Quenched free energy of a disordered helix–coil chain

In this Zimm–Bragg model each unit of an infinite polymer is coil or helix. A step adds a unit, with weight u if coil or v if helix, times x unless it is the first unit of a helix. Steps are independently of type A with (u, v) = (5, 1) or B with (u, v) = (1, 5), with probabilities 3/4 and 1/4, and x = 2 throughout. Bound γ = lim ⟨ln Z⟩/N = −βf per step.

Bounds are rounded outwards (lower ones down, upper ones up), as are the least and greatest ratios below. Gaps come from the printed numbers.

The state is the last unit, coil or helix. From the old state (row) to the new (column), the transfer matrices are A = [10 1; 10 2] and B = [2 5; 2 10].

By Jensen, averaging Z itself bounds γ from above: (3/4)A + (1/4)B = [8 2; 8 4] has the characteristic polynomial λ² − 12λ + 16 and top eigenvalue 6 + 2√5 ≈ 10.4721, so γ ≤ 2.3488. Multiplying each type's matrix by some c > 0 only adds ⟨ln c⟩ to γ, but can improve this annealed bound (Morita). Annealing shifts the types' frequencies to 0.782 and 0.218, and c = (6, 7) counters that. It gives [194 53; 194 106]/4, with eigenvalue (150 + √12218)/4 ≈ 65.1338, and subtracting (3/4) ln 6 + (1/4) ln 7 leaves γ ≤ 2.3462. Such weights on runs of 2, 3 and 4 steps give 2.344497, 2.3444825 and 2.3444823. From below, ln Z is convex in the entries' logarithms, so each entry may be replaced by its geometric mean: [6.68740 1.49535; 6.68740 2.99070] has eigenvalue 8.5019, and γ ≥ 2.1402.

End the product of matrices with the column e = (1, 1), which doesn't change γ. A step M after the k steps W multiplies Z by a weighted mean of the ratios of WMe's components to We's, whatever came earlier. So the mean logarithms of the least and greatest ratio bound γ.
k = 0: Ae = (11, 12): 11 to 12; Be = (7, 12): 7 to 12. So (3/4) ln 11 + (1/4) ln 7 ≤ γ ≤ ln 12, or 2.284 ≤ γ ≤ 2.485.
k = 1: AAe = (122, 134): 122/11 to 67/6; ABe = (82, 94): 82/11 to 47/6; BAe = (82, 142): 82/7 to 71/6; BBe = (74, 134): 74/7 to 67/6. So (9/16) ln(122/11) + (3/16) ln(82/11) + (3/16) ln(82/7) + (1/16) ln(74/7) ≤ γ ≤ (5/8) ln(67/6) + (3/16) ln(47/6) + (3/16) ln(71/6), or 2.338 ≤ γ ≤ 2.358.
k = 2: AAAe = (1354, 1488): 677/61 to 744/67; AABe = (914, 1008): 457/61 to 504/67; ABAe = (962, 1104): 481/41 to 552/47; ABBe = (874, 1008): 437/41 to 504/47; BAAe = (914, 1584): 457/41 to 792/71; BABe = (634, 1104): 317/41 to 552/71; BBAe = (874, 1584): 437/37 to 792/67; BBBe = (818, 1488): 409/37 to 744/67. So 2.3439 ≤ γ ≤ 2.3457.
k = 3: AAAAe = (15028, 16516): 11.098 to 11.100; AAABe = (10148, 11156): 7.494 to 7.498; AABAe = (10724, 11828): 11.733 to 11.735; AABBe = (9748, 10756): 10.665 to 10.671; ABAAe = (10724, 12308): 11.147 to 11.149; ABABe = (7444, 8548): 7.738 to 7.743; ABBAe = (10324, 11908): 11.812 to 11.814; ABBBe = (9668, 11156): 11.061 to 11.068; BAAAe = (10148, 17588): 11.102 to 11.104; BAABe = (6868, 11908): 7.514 to 7.518; BABAe = (7444, 12964): 11.741 to 11.743; BABBe = (6788, 11828): 10.706 to 10.714; BBAAe = (9748, 17668): 11.153 to 11.155; BBABe = (6788, 12308): 7.766 to 7.771; BBBAe = (9668, 17588): 11.819 to 11.820; BBBBe = (9076, 16516): 11.095 to 11.100. The unrounded ratios give 2.34443 ≤ γ ≤ 2.34460.

Gaps are relative to the plain annealed bound's excess over the last row's midpoint, 0.0043.
k | sequences | γ ≥ | γ ≤ | gap | time
3 | 16 | 2.34443 | 2.34460 | 4.0% | <0.01 s
4 | 32 | 2.344477 | 2.344493 | 0.37% | <0.01 s
5 | 64 | 2.3444818 | 2.3444833 | 0.035% | <0.01 s
6 | 128 | 2.34448225 | 2.34448239 | 0.0033% | <0.01 s

The periodic chain AABA = [9140 1584; 10080 1748] grows at 2.3238 per step, below γ. Long pure stretches, with eigenvalues 6 + √26 and 6 + √26, give 2.4069, above γ.